Four bosons on a ring with a barrier

Four bosons (ħ = m = 1) move in the continuum on a ring of circumference 16, with −8 ≤ x ≤ 8, in the potential v(x) = 2χ[−0.25, 0.25], where χ is 1 on its interval and 0 elsewhere. They have the Rydberg-dressed repulsion w(r) = 1/[1 + (r/2)⁶] along the chord r = (16/π)|sin(πΔx/16)|. E is the lowest level without flux. What does a flux Φ of half a quantum do?

Bounds, including those on w and one-particle levels, are rounded outwards (lower ones down, upper ones up). Gaps come from the printed numbers.

The lowest one-particle levels are:
Φ | orbital | free wavenumber | energy to first order in v | certified at least
0 | 1 | 0 | 0 + 0.063 | 0.015
0 | 2, 3 | ±(1/8)π | 0.077 + 0.063 ± 0.062 | 0.077, 0.143
0 | 4, 5 | ±(1/4)π | 0.308 + 0.063 ± 0.061 | 0.309, 0.405
½ | 1, 2 | ±(1/16)π | 0.019 + 0.063 ± 0.062 | 0.019, 0.063
Dropping w gives E ≥ 4 × 0.015 = 0.060, and w ≥ w(16/π) ≥ 0.003 for each of six pairs raises that to 0.078.

A preliminary trial state gives E ≤ 1.03. Bazley's inequality w ≥ P[P(w + c)⁻¹P]⁻¹P − c holds for any projection P and shift c > 0. If P keeps the orbital products with energy under the cutoff 1.03 + 6c, all others stay at or above 1.03, and a finite matrix gives the bound. Projected singly, the pairs in the orbitals (1,1,1,1), even or odd under exchange, would trade means for harmonic means:
pair | number | ⟨w⟩ | 1/⟨1/(w + 0.1)⟩ − 0.1
(1,1) even | 6 | 0.356 | 0.094
First order is about 0.060 + 6 × 0.356 ≈ 2.196. The cutoff 1.63 keeps 151 states and gives 0.932. The best trial state's main configurations in the first eight orbitals have these uncertified weights.
orbitals | energy | in that matrix's lowest state | in the best trial state
(1,1,1,3) | 3 × 0.015 + 0.143 = 0.188 | 0.2029 | 0.2124
(1,1,1,1) | 4 × 0.015 = 0.060 | 0.1794 | 0.1879
(1,1,2,2) | 2 × 0.015 + 2 × 0.077 = 0.184 | 0.1070 | 0.1128
(1,2,3,4) | 0.015 + 0.077 + 0.143 + 0.309 = 0.544 | 0.0764 | 0.0756
(1,3,3,3) | 0.015 + 3 × 0.143 = 0.444 | 0.0679 | 0.0690
(1,1,4,4) | 2 × 0.015 + 2 × 0.309 = 0.648 | 0.0480 | 0.0443
(1,1,1,5) | 3 × 0.015 + 0.405 = 0.450 | 0.0363 | 0.0348
all others | – | 0.2821 | 0.2632

Rayleigh–Ritz gives upper bounds, and gaps are relative to w's effect, 0.907.
c | cutoff | states | lower | upper | gap | time
0.1 | 1.63 | 151 | 0.932 | 0.979 | 5.2% | 50 ms
0.3 | 2.83 | 415 | 0.950 | 0.971 | 2.3% | 0.10 s
0.7 | 5.23 | 1309 | 0.9640 | 0.9665 | 0.28% | 1.4 s
So 0.9640 ≤ E ≤ 0.9665. The trial state has ⟨Σw⟩ ≈ 0.554 and largest natural occupations 2.246, 0.720, 0.562, 0.309.

The same method encloses the other state.
state | bound without w | main orbitals and weight | lower | upper | minus E
lowest level at Φ = ½ | 0.076 | (1,1,2,2), 17% | 0.9924 | 0.9945 | [0.0259, 0.0305]
The flux raises the ground state by between 0.0259 and 0.0305.

Other repulsions give:
w | ground state at Φ = 0 | at Φ = ½ | shift
0.1/[1 + (r/2)⁶] | [0.23049, 0.23074] | [0.25845, 0.25870] | [0.02771, 0.02821]
0.25/[1 + (r/2)⁶] | [0.4073, 0.4085] | [0.4415, 0.4426] | [0.0330, 0.0353]
0.5/[1 + (r/2)⁶] | [0.6326, 0.6359] | [0.6670, 0.6701] | [0.0311, 0.0375]
1.5/[1 + (r/2)⁶] | [1.184, 1.220] | [1.208, 1.243] | [−0.012, 0.059]